9 repelling beads joined by 8 springs into a tree

Classical beads a to i move in three dimensions. Each of the springs ab, bc, bh, bi, cd, de, df, dg has the energy r²/2, and each of the 36 pairs of beads adds 1/r², r being their distance. Springs can cross. Enclose the lowest energy E₀.

Bounds are rounded outwards (lower ones down, upper ones up), the best c down, and energies in other dimensions up. Unless stated otherwise, gaps come from the printed bounds, and shares of the gap are rounded so that they add up.

For any w > 0, 1/r² ≥ m(w) − wr²/2 with m = √(2w), and equality at w = 2/r⁴. Giving each pair a weight w leaves Σ m(w) plus a quadratic form in the positions, with the matrix Ω = L − L(w), where L is the springs' graph Laplacian and L(w) that of the weights. So Ω ⪰ 0 proves E₀ ≥ Σ m(w).

Equal weights. The degrees are 1, 4, 2, 4, 1, 1, 1, 1, 1, and det(λ − L) = λ(λ − 1)⁴(λ² − 5λ + 1)(λ² − 7λ + 9). Its lowest nonzero root, 0.20871, must cover the eigenvalue 9w of L(w), so w = 0.02319 and E₀ ≥ 7.75.

Paths. There are 8, 13, 6, 9 pairs at graph distances D = 1, 2, 3, 4. Try w = c/D⁴. By Cauchy–Schwarz a pair's r² is at most D times the sum of r² along a shortest path, so it loads each spring there by c/D³, shared equally among such paths. The loads, divided by c, are
bc cd: 1 + 4/8 + 6/27 + 9/64 = 1.8628
ab bh bi de df dg: 1 + 3/8 + 1/27 + 3/64 = 1.4589
Loads up to 1 keep Ω ⪰ 0, so c ≈ 0.5368. The unrounded c gives m ≈ 1.0362, 0.2590, 0.1151, 0.0648 and E₀ ≥ 12.93. Testing Ω directly allows c = 0.6235, for 13.93.

Free weights. E is convex in the Gram matrix of the beads, so its minimum in 8 dimensions is easy to find, and its unrounded distances give the best w, here rounded down.
pairs | D | r | w | m | r in 3D
ab bh bi de df dg | 1 | 1.346 | 0.608 | 1.1027 | 1.35
bc cd | 1 | 1.479 | 0.417 | 0.9132 | 1.48
ac ce cf cg ch ci | 2 | 2.388 | 0.0614 | 0.3504 | 2.39
ah ai ef eg fg hi | 2 | 2.108 | 0.101 | 0.4494 | 2.10
bd | 2 | 2.958 | 0.0261 | 0.2285 | 2.96
ad be bf bg dh di | 3 | 3.738 | 0.0102 | 0.1428 | 3.74
ae af ag eh ei fh fi gh gi | 4 | 4.456 | 0.00507 | 0.1007 | 4.29–4.78
Ω has the diagonal 0.103, 1.702, 0.798, 1.702, 0.103, 0.103, 0.103, 0.103, 0.103, and exact elimination finds only the positive pivots 0.103, 0.213, 0.187, 0.437, 0.002, 0.001, 0.0005, 0.001. So E₀ ≥ 15.233. Weights of 14 digits (<0.01 s) give 15.2493, and with the best of 150 descents in 3D,
15.2493 ≤ E₀ ≤ 15.2541.

Relative to the upper bound, the gap is 49% with equal weights, 15% with paths, 8.7% with the best c and 0.031% with free weights. The relaxed optimum spans 5 dimensions (numerically), with Σx² = 29.7, 2.22, 2.22, 2.22, 2.22 along its principal axes. The trial has Σx² = 29.8, 4.43, 4.43. Of the gap, from unrounded values, 0.1% is the quadratic form Ω, and the tangents lose 99.9%, led by the row of ae (99.4%). The best energies found in 1D (20.8669) and in 2D (15.6031) obey the same bound.